Temple and Lehmann bounds for a sum of two powers in the g wave

In the continuum in three dimensions, H = −∇² + V(r) (ħ = 1, mass ½), with V(r) = r⁴ + 15√r. Bound the lowest level E with ℓ = 4, using N-term polynomials in r times r⁵ e^(−4r) or in r² times r⁵ e^(−1.25r²) as reduced radial functions. Errors are relative to the kinetic energy.

Bounds are rounded outwards (lower ones down, upper ones up), and Temple's parameter ρ is rounded down. Errors and the gap come from the printed numbers.

Temple's bound, E ≥ ⟨H⟩ − σ²/(ρ − ⟨H⟩) with σ² = ⟨H²⟩ − ⟨H⟩², follows from (H − E)(H − ρ) ≥ 0. It needs a ρ above ⟨H⟩ and no higher than the rest of this sector's spectrum. Interval arithmetic shows V ≥ 9.3025r². That harmonic potential, a constant plus b²r² with b = 3.05, adds b(4n + 11) to that constant for n nodes. It therefore has its second level at 3.05·15 ≈ 45.750, so take ρ = 45.75. For reference, node counting gives 37.3345524 < E < 37.3345525, with a kinetic energy near 14.5. The tables give the N-term Ritz upper bound, that state's variance and Temple bound, and Lehmann's lower bound. Brackets give errors from the middle of the node count's interval.

For u = r⁵ e^(−4r), Hu/u = 40/r − 16 + 15√r + r⁴. ⟨1/r⟩ = 4/5 = 0.8, ⟨√r⟩ = 969969√2 √π/2097152 ≈ 1.15936 and ⟨r⁴⟩ = 3003/512 ≈ 5.86523, so ⟨H⟩ ≈ 39.2556. The square is 1600/r² − 1280/r + 1200/√r + 256 − 480√r + 225r + 80r³ − 32r⁴ + 30r^(9/2) + r⁸, so ⟨H²⟩ ≈ 1137.778 − 1024.000 + 1059.985 + 256.000 − 556.492 + 309.375 + 268.125 − 187.688 + 238.940 + 105.162 ≈ 1607.185 and σ² ≈ 66.18. Temple subtracts 66.18/6.494 ≈ 10.19.
With u normalized and ru added, the matrices of 1, H and H² are S ≈ [[1, 1.375], [1.375, 2.0625]], H ≈ [[39.2556, 53.996], [53.996, 84.0551]] and G ≈ [[1607.19, 2228.93], [2228.93, 3713.18]]. From the unrounded entries, Ritz's equation is λ² − 96.1792λ + 2234.57 ≈ 0. Lehmann's bound, the best Temple bound in the span, is the root below ρ of det(G − ρH − λ(H − ρS)), here λ² − 120.030λ + 2668.72 ≈ 0.
N | Ritz | its σ² | its Temple bound | Lehmann
1 | 39.3 (14%) | 66.2 | 29.0 (57%) | 29.0 (57%)
2 | 39.3 (14%) | 66.0 | 29.0 (57%) | 29.4 (55%)
3 | 37.76 (2.9%) | 34.3 | 33.4 (27%) | 35.3 (14%)
4 | 37.60 (1.8%) | 15.0 | 35.7 (11%) | 36.43 (6.2%)
6 | 37.370 (0.24%) | 6.34 | 36.61 (5.0%) | 37.06 (1.9%)
8 | 37.350 (0.11%) | 5.36 | 36.71 (4.3%) | 37.18 (1.1%)
At N = 8 (0.1 s), the Ritz state's innermost 1% of probability carries 2% of σ², and its outermost 1% carries 94%.

For u = r⁵ e^(−1.25r²), Hu/u = 27.5 + 15√r − 6.25r² + r⁴. ⟨√r⟩ ≈ 1.19701, ⟨r²⟩ = 2.2 and ⟨r⁴⟩ = 5.72, so ⟨H⟩ ≈ 37.4252. The square is 756.25 + 825√r + 225r − 343.75r² − 187.5r^(5/2) + 94.0625r⁴ + 30r^(9/2) − 12.5r⁶ + r⁸, so ⟨H²⟩ ≈ 756.25000 + 987.53582 + 326.23984 − 756.25000 − 516.21191 + 538.03750 + 223.00354 − 214.50000 + 58.34400 ≈ 1402.4488 and σ² ≈ 1.803. Temple subtracts 1.803/8.325 ≈ 0.2166.
Adding r²u gives S ≈ [[1, 2.2], [2.2, 5.72]], H ≈ [[37.4252, 83.207], [83.207, 228.696]] and G ≈ [[1402.45, 3164.58], [3164.58, 9323.45]]. From the unrounded entries, Ritz's equation is λ² − 87.11058λ + 1858.622 ≈ 0. Lehmann's is λ² − 91.12634λ + 2007.809 ≈ 0.
N | Ritz | its σ² | its Temple bound | Lehmann
1 | 37.426 (0.63%) | 1.80 | 37.20 (0.93%) | 37.20 (0.93%)
2 | 37.3552 (0.14%) | 0.501 | 37.295 (0.27%) | 37.305 (0.20%)
3 | 37.33595 (0.0096%) | 0.0739 | 37.3271 (0.051%) | 37.3280 (0.045%)
4 | 37.33503 (0.0033%) | 0.0225 | 37.3323 (0.016%) | 37.3324 (0.015%)
6 | 37.334570 (0.00012%) | 0.00148 | 37.33439 (0.0011%) | 37.33440 (0.0011%)
8 | 37.3345546 (0.000015%) | 0.000212 | 37.334529 (0.00016%) | 37.334530 (0.00015%)
At N = 8 (0.1 s), the Ritz state's innermost 1% of probability carries 52% of σ², and its outermost 1% carries 17%. The node count's ρ = 48.9 would take Lehmann's bound to 37.334537 (0.00011%).

With ρ = 45.75, the tables give at best 37.334530 ≤ E ≤ 37.3345546, a gap of 0.00017%.